The first electron miniband of a nonpolar GaN/AlGaN superlattice with four layers in 5.5 nm

At zero in-plane momentum, an electron's envelope u(z) has H = −(d/dz) p (d/dz) + V, with p = (38.1/m) meV nm² for a relative mass m. These model layers repeat without end:

layer | material | d (nm) | V (meV) | m
1 | Al0.5Ga0.5N | 0.5 | 850 | 0.26
2 | GaN | 2 | 0 | 0.2
3 | Al0.25Ga0.75N | 1 | 400 | 0.23
4 | GaN | 2 | 0 | 0.2

Enclose miniband 1 for all Bloch vectors, in meV.

All bounds are rounded outwards (lower ones down, upper ones up). Widths, gaps and percentages come from the printed bounds.

A free (Neumann) cut lets u jump, so it can only lower the levels. A hard (Dirichlet) one forces u = 0, and can only raise them. Neither leaves any dependence on the Bloch vector. Cutting all four interfaces leaves boxes with levels V + p(jπ/d)², from j = 0 if free and j = 1 if hard. Here p ≈ 146.538, 190.50, 165.65, 190.50 and pπ²/d² ≈ 5785.1, 470.04, 1634.9, 470.04. Rounded outwards, the free levels start 0, 0 and the hard ones 471, 471.

Cutting through the middles of layers 1 and 3 leaves two wells.

between layers | lowest free levels ≥ | lowest hard levels ≤
1 and 3 | 114.4, 499.3 | 245.3, 985.8
3 and 1 | 114.4, 499.3 | 245.3, 985.8

Sorted, these put miniband 1 in [114.4, 245.3] and miniband 2 above 114.4, which doesn't separate them.

Each level is certified by a count. A layer's solution with end values u and w gives ⟨H − E⟩ = a(u² + w²) − 2buw, where q = √(|E − V|/p), a = pq cot qd and b = pq/sin qd (hyperbolic if E < V). Adding these forms gives an exact Schur complement, a cyclic matrix in which neighbouring interfaces couple by −b (the last by +b if u is antiperiodic). So the levels below E number Σ ⌊qd/π⌋, over layers with E > V, plus that matrix's negative pivots (Wittrick–Williams).

By Floquet theory the bottom of miniband 1 is the first periodic level. At E = 114.4, with p and q unrounded in the later columns:

layer | E − V | q | qd | a | b
1 | −735.6 | 2.2405 | 1.120 | 406.509 | 239.700
2 | 114.4 | 0.7749 | 1.550 | 3.090 | 147.658
3 | −285.6 | 1.3130 | 1.313 | 251.443 | 126.148
4 | 114.4 | 0.7749 | 1.550 | 3.090 | 147.658

From the interface before layer 1, the diagonal is 409.599, 409.599, 254.533, 254.533 and the corner entry −147.658. These rounded entries have pivots 410, 269, 174, 0.11, of the same signs as the exact ones, so the count is 0 + 0 = 0 and the bottom is above 114.4.

The top of miniband 1 is the first antiperiodic level. At E = 162.5:

layer | E − V | q | qd | a | b
1 | −687.5 | 2.1660 | 1.083 | 399.60 | 242.76
2 | 162.5 | 0.9236 | 1.847 | −49.91 | 182.88
3 | −237.5 | 1.1974 | 1.197 | 238.16 | 131.82
4 | 162.5 | 0.9236 | 1.847 | −49.91 | 182.88

From the interface before layer 1, the diagonal is 349.69, 349.69, 188.25, 188.25 and the corner entry 182.88. These rounded entries have pivots 350, 181, 3.6, −0.044, of the same signs as the exact ones, so the count is 0 + 1 = 1 and the top is below 162.5.

Bisecting on the same count gives the levels for each choice of cut:

cut at | bottom ≥ | top ≤ | excess over the last row's width | time
every interface | 0 | 471 | 879% | –
every barrier | 114.4 | 245.3 | 172% | 0.2 s
middle of layer 1 only | 114.41 | 162.50 | none to these digits | 63 ms on average
middle of layer 2 only | 113.0 | 162.9 | 3.8% | –
middle of layer 3 only | 114.41 | 163.35 | 1.8% | –
middle of layer 4 only | 113.0 | 162.9 | 3.8% | –
no cut | 114.41 | 162.50 | – | 52 ms

With no cut, the bottom is also at most 114.42 and the top at least 162.49, so the width lies in [48.07, 48.09]. Miniband 2 starts in [163.34, 163.35], so the gap above lies in [0.84, 0.86].